Certified correlations of the spin-½ Heisenberg bond-alternating chain

Each cell n ∈ ℤ has spins aₙ and bₙ of length ½ (ħ = 1), and

H = Σₙ [−aₙ·bₙ + 0.5 bₙ·aₙ₊₁].

Bound the mean of O = aₙ·bₙ, averaged over n, in every ground state, and then other correlations.

Bounds, including those on probabilities, are rounded outwards (lower ones down, upper ones up). Widths and probabilities come from the printed bounds.

The spectrum of O runs from −0.75 to 0.25. A matrix-product state of bond dimension χ = 48 has energy at most U = −0.49581 per cell. A ground state of H is a trial state for H + tΣₙO, so if that operator's energy is at least L(t), then t⟨O⟩ ≥ L(t) − U.

For t = 0.5, that operator is the sum of the translates of

K = −0.2 a₁·b₁ − 0.3 a₂·b₂ + 0.4 b₁·a₂ + 0.1 b₂·a₃.

The sectors of K begin at −0.417 for total spin ½, −0.315 for 3/2 and 0 for 5/2. So ⟨O⟩ ≥ (−0.417 + 0.49581)/0.5 ≥ 0.157.

For t = −1, take

K = −0.75 a₁·b₁ − 1.25 a₂·b₂ + 0.35 b₁·a₂ + 0.15 b₂·a₃.

The sectors of K begin at −0.7355 for total spin ½, −0.605 for 3/2 and −0.375 for 5/2. So ⟨O⟩ ≤ (−0.736 + 0.49581)/(−1) ≤ 0.241.

Averaged over translations, any state's density matrix on the consecutive sites a₁, b₁, a₂, b₂, a₃, b₃, a₄, b₄, a₅, b₅ (written a₁…b₅) has equal marginals on its first and last eight spins. Minimizing the energy over all such matrices, at round values of t picked with hindsight from the optimization below, gives:

t | L(t) | ⟨O⟩
−0.2 | −0.5367 | ≤ 0.205
−0.1 | −0.5163 | ≤ 0.205
−0.05 | −0.5063 | ≤ 0.210
0.05 | −0.4868 | ≥ 0.180
0.1 | −0.4774 | ≥ 0.184
0.2 | −0.4593 | ≥ 0.182

With t optimized for each side (in places only coarsely), and shown rounded, the interval closes as follows. Each row rests on separate certificates, which are not printed. At infinite t, H drops out, which leaves a bound on O alone, such as an end of its spectrum. Widths are fractions of the operator's spectral range.

best cluster tried of each length, by L(0) | L(0) | best t found (lower, upper) | ⟨O⟩ | width | time
a₁b₁a₂ | −0.537 | 0.69, −∞ | 0.136 to 0.25 | 11% | 0.1 s
a₁…b₂ | −0.537 | 0.72, −∞ | 0.136 to 0.25 | 11% | 0.03 s
a₁…a₃ | −0.509 | 0.45, −1.2 | 0.158 to 0.240 | 8.2% | 0.04 s
a₁…b₃ | −0.5002 | 0.28, −0.442 | 0.170 to 0.221 | 5.1% | 0.05 s
a₁…a₄ | −0.4994 | 0.26, −0.39 | 0.173 to 0.220 | 4.7% | 0.06 s
a₁…b₄ | −0.4994 | 0.26, −0.39 | 0.173 to 0.220 | 4.7% | 0.1 s
a₁…a₅ | −0.49661 | 0.13, −0.15 | 0.183 to 0.206 | 2.3% | 0.2 s
a₁…b₅ | −0.49640 | 0.11, −0.13 | 0.184 to 0.204 | 2.0% | 0.8 s

Without any U, a₁…b₅ allows −0.75 to 0.25; with U = −0.37499 (χ = 1), −0.001 to 0.25; with U = −0.454 (χ = 2), 0.091 to 0.248; with U = −0.49513 (χ = 4), 0.179 to 0.208.

The same method bounds other means. The last two columns, from the density matrix that gives L(0) and from the trial state, are uncertified.

operator | spectral range | proved on a₁…b₅ | width | at L(0) | trial state
aₙ·bₙ | 1 | 0.184 to 0.204 | 2.0% | 0.194 | 0.193
bₙ·aₙ₊₁ | 1 | −0.623 to −0.584 | 3.9% | −0.604 | −0.605
aₙ·aₙ₊₁ | 1 | −0.261 to −0.228 | 3.3% | −0.245 | −0.241
aₙ·bₙ₊₁ | 1 | −0.169 to −0.110 | 5.9% | −0.139 | −0.126
bₙ·aₙ₊₂ | 1 | 0.155 to 0.183 | 2.8% | 0.169 | 0.162
aₙ·aₙ₊₂ | 1 | 0.076 to 0.129 | 5.3% | 0.103 | 0.087
aₙ·bₙ₊₂ | 1 | 0.042 to 0.111 | 6.9% | 0.079 | 0.050
bₙ·aₙ₊₃ | 1 | −0.122 to −0.056 | 6.6% | −0.089 | −0.067
aₙ·aₙ₊₃ | 1 | −0.116 to −0.032 | 8.4% | −0.079 | −0.039

These averages over n have consequences. The spins bₙ and aₙ₊₁ are entangled for at least some n, as −0.584 < −0.25, the limit for separable states, and form a singlet with mean probability 83.4 to 87.3%.